Spectral gap of a quantum graph with eleven vertices and 14 wires

The wires are AF, AI, BC, BE, DE, DJ, EF, EG of length 1; AB, CD, CG, FH, GH, HK of length 3. The Hamiltonian is −d²/dx², with ψ continuous and outgoing slopes that add up to zero at each vertex, so λ₁ = 0. Bound the gap λ₂. Then enclose the next levels.

Bounds are rounded outwards (lower ones down, upper ones up). Percentages and ratios come from the printed bounds.

Cutting AI, DJ or HK disconnects the graph, so rearrangement compares it only with an interval of the same length 26 (Nicaise): λ₂ ≥ π²/676 ≥ 0.0146.

From above, take ψ linear on each wire, with A = −2, B = −3, C = −3, D = −3, E = −2, F = −1, G = −1, H = 5, I = −2, J = −3, K = 10.

wire | ℓ | ∫ψ′² | ∫ψ | ∫ψ²
AB | 3 | 1/3 | −15/2 | 19
AF | 1 | 1 | −3/2 | 7/3
AI | 1 | 0 | −2 | 4
BC | 1 | 0 | −3 | 9
BE | 1 | 1 | −5/2 | 19/3
CD | 3 | 0 | −9 | 27
CG | 3 | 4/3 | −6 | 13
DE | 1 | 1 | −5/2 | 19/3
DJ | 1 | 0 | −3 | 9
EF | 1 | 1 | −3/2 | 7/3
EG | 1 | 1 | −3/2 | 7/3
FH | 3 | 12 | 6 | 21
GH | 3 | 12 | 6 | 21
HK | 3 | 25/3 | 45/2 | 175
all | 26 | 39 | −11/2 | 953/3

With its mean removed, λ₂ ≤ 39/(953/3 − (−11/2)²/26) = 12168/98749 ≤ 0.1233.

On all such functions, ∫ψ′² − 0.12∫ψ² has the diagonal (2.133, 2.133, 1.387, 2.133, 3.84, 2.133, 1.387, 0.64, 0.96, 0.96, 0.2133) and the off-diagonals −1.02 for ℓ = 1 and −0.3933 for ℓ = 3. Of its pivots 2.13, 2.06, 0.882, 1.96, 2.25, 0.987, −0.211, 2.78, 0.706, 0.609, 0.0072, one is negative, so these functions' gap exceeds 0.12. The rest of a general ψ vanishes at the vertices, adds its energy without a cross term, and costs at least π²/9. By Cauchy–Schwarz, 1/λ₂ ≤ 1/0.12 + 9/π², so λ₂ ≥ 0.1081. Dividing the wires into equal elements, the same two arguments give:

length | nodes | lower | upper | width/upper | time
1 | 23 | 0.1131 | 0.1145 | 1.2% | 2 ms
1/2 | 49 | 0.11328 | 0.11361 | 0.29% | 3 ms
1/4 | 101 | 0.113325 | 0.113407 | 0.072% | 7 ms
1/8 | 205 | 0.113335 | 0.113357 | 0.019% | 30 ms

On a wire of length ℓ, a solution of energy k² is fixed by its end values, which allows an exact count. The number of levels below k² is Σ⌊kℓ/π⌋ plus the number of negative Gaussian pivots of the vertex matrix with diagonal Σ cot kℓ and off-diagonals −1/sin kℓ.

Here every kℓ is below π, so only the pivots count.

k | pivots, A to K | count
0.33665 | 6.34, 6.12, 2.62, 5.81, 6.72, 2.94, −0.654, 8.11, 2.07, 1.81, 7.2×10⁻⁵ | 1
0.33666 | 6.34, 6.12, 2.62, 5.81, 6.72, 2.94, −0.654, 8.10, 2.07, 1.81, −3.8×10⁻⁶ | 2

The count alone gives 0.1133332 ≤ λ₂ ≤ 0.1133400, and its lower bound is 7.8 times the first one. The elements' best lower bound is sharper, so in all 0.113335 ≤ λ₂ ≤ 0.1133400.

The same count encloses the next levels, here beside Friedlander's lower bound (nπ/52)² and the levels ((n − 1)π/26)² of an interval, which are no bound in general.

n | Friedlander | interval | lower | upper
3 | 0.0328 | 0.0584 | 0.2778 | 0.2779
4 | 0.0584 | 0.131 | 0.4165 | 0.4166
5 | 0.0912 | 0.234 | 0.5190 | 0.5192
6 | 0.131 | 0.365 | 0.7813 | 0.7814
7 | 0.178 | 0.526 | 0.9099 | 0.9100
8 | 0.233 | 0.715 | 1.046 | 1.047
9 | 0.295 | 0.934 | 1.433 | 1.434
10 | 0.365 | 1.18 | 1.782 | 1.784
11 | 0.441 | 1.46 | 2.048 | 2.049
12 | 0.525 | 1.77 | 2.467 | 2.468